Delsarte–Yudin bounds for 60 particles on the sphere S² with the harmonic contact repulsion max(0, 1 − r/1.7)²

N = 60 classical particles lie on the unit sphere in ℝ³, and r is the chord between two. The energy E sums max(0, 1 − r/1.7)² over all 1770 pairs, and E₀ is its minimum. Particles may coincide.

Bounds are rounded outwards (lower ones down, upper ones up). Gaps and the slack on the trial come from the printed bounds, and shares of the slack are rounded so that they add up.

Write max(0, 1 − r/1.7)² as f(t), with t = x·y = 1 − r²/2. The zonal polynomials of S² are P₁ = t, P₂ = (3t² − 1)/2, P₃ = (5t³ − 3t)/2, P₄ = (35t⁴ − 30t² + 3)/8, P₅ = (63t⁵ − 70t³ + 15t)/8, … By the addition theorem, each structure factor S_k = 1 + (1/30) Σ_pairs P_k(t) is a sum of squares. For h = Σ c_k P_k,
E = 1800 c₀ − 30 h(1) + Σ_pairs (f − h) + 30 Σ_(k≥1) c_k S_k,
so E₀ ≥ 1800 c₀ − 30 h(1) if h ≤ f and c₁, c₂, … ≥ 0. Numerically f = 0.120 + 0.257 P₁ + 0.215 P₂ + 0.112 P₃ + 0.0569 P₄ + 0.0411 P₅ + 0.0294 P₆ + 0.0203 P₇ + 0.0168 P₈ + … No coefficient with 1 ≤ k ≤ 20 is below −10⁻⁵.

Linear programs find h, and interval arithmetic proves h ≤ f. The dual optimum (uncertified) gives a particle w partners at each contact point t, and its first negative S_k shows the least degree worth trying next.
degree | t (w) with w ≥ 0.01 | f(t) | lower bound | next S_k ≤ −0.002 (k ≤ 30) | seconds
1 | −0.017 (59) | 0.026 | 45 | S₂ = −28 | 0.06
2 | −1 (14.7), 0.31 (44.3) | 0, 0.095 | 126.9 | S₃ = −31 | 0.07
3 | −0.585 (29.5), 0.549 (29.5) | 0, 0.195 | 172.8 | S₄ = −21 | 0.07
4 | −1 (6.5), −0.303 (30.2), 0.659 (22.3) | 0, 0.003, 0.264 | 179.1 | S₅ = −22 | 0.04
5 | −0.779 (16.3), −0.02 (26.1), 0.741 (16.5) | 0, 0.026, 0.333 | 184.88 | S₆ = −17 | 0.06
7 | −0.865 (10.2), −0.356 (19.1), 0.308 (19.1), 0.822 (10.6) | 0, 0.001, 0.095, 0.421 | 188.82 | S₈ = −14 | 0.04
9 | −0.933 (5), −0.696 (8.6), −0.367 (11.4), 0.07 (14.3), 0.532 (12.6), 0.867 (7.1) | 0, 0, 0.001, 0.039, 0.186, 0.485 | 190.156 | S₁₀ = −4.3 | 0.05
12 | −1 (0.54), …, 0.03 (11.4), 0.375 (9.2), 0.654 (7.8), 0.883 (5.6) | 0, …, 0.033, 0.117, 0.261, 0.512 | 190.3390 | S₁₄ = −0.71 | 0.06
30 | −1 (0.2), …, 0.443 (5.5), 0.613 (5.1), 0.736 (2.9), 0.887 (5.2) | 0, …, 0.144, 0.233, 0.328, 0.519 | 190.3667 | – | 0.1

The best of 300 descents has, numerically, the point group C2, 30 kinds of site and the Delaunay coordinations 5 (×18), 6 (×36), 7 (×6), with t from −1 to 0.911. Its S_k start 3×10⁻⁸, 8.6×10⁻⁶, 4.8×10⁻⁵, 0.00075, 0.00014, 0.00037, 0.00034, 0.0023. Its verified energy gives 190.3667 ≤ E₀ ≤ 190.4209. Random positions average 213.14, so the correlation energy (the amount that the upper bound saves) is 22.72. Relative to the correlation energy, the gap is 640% at degree 1, 280% at 2, 78% at 3, 50% at 4, 24% at 5, 7.0% at 7, 1.2% at 9, 0.36% at 12 and 0.24% at 30.

A short certificate is exactly
h = 0.118833 + 0.25256 P₁ + 0.20802 P₂ + 0.10342 P₃ + 0.04661 P₄ + 0.02976 P₅ + 0.01731 P₆ + 0.00815 P₇ + 0.00485 P₈ + 0.0022 P₉,
with h ≤ f proved on 31 subintervals. It has h(1) = 0.791713 against f(1) = 1, so E₀ ≥ 190.148. Its slack on the trial is 0.273. From unrounded values, the S_k supply 0.9% of that. The table shares out the rest, assigning the trial's pairs to the nearest local minimum of f − h.
t | P₁, P₂, P₃, P₄, P₅, P₆, P₇, P₈, P₉ | f | h | pairs | share of slack
−0.932 | −0.932, 0.803, −0.626, 0.419, −0.202, −0.004, 0.18, −0.311, 0.388 | 0 | −0.000006 | 152 | 3.9%
−0.696 | −0.696, 0.227, 0.201, −0.415, 0.359, −0.112, −0.163, 0.31, −0.264 | 0 | −0.000007 | 281 | 7.9%
−0.367 | −0.367, −0.298, 0.427, −0.051, −0.308, 0.25, 0.094, −0.283, 0.113 | 0.000749 | 0.000742 | 342 | 11.4%
0.071 | 0.071, −0.492, −0.106, 0.356, 0.13, −0.28, −0.148, 0.225, 0.162 | 0.039277 | 0.039272 | 403 | 11.8%
0.532 | 0.532, −0.075, −0.422, −0.336, 0.016, 0.295, 0.278, 0.019, −0.228 | 0.185674 | 0.185674 | 376 | 22.1%
0.867 | 0.867, 0.628, 0.329, 0.028, −0.219, −0.372, −0.411, −0.342, −0.196 | 0.485275 | 0.485271 | 216 | 42.0%

The same h gives E₀ ≥ 0.0594165N² − 0.3958565N for every N.
N | lower | upper
58 | 176.917 | 177.143
59 | 183.473 | 183.721
60 | 190.148 | 190.4209
61 | 196.941 | 197.243
62 | 203.853 | 204.181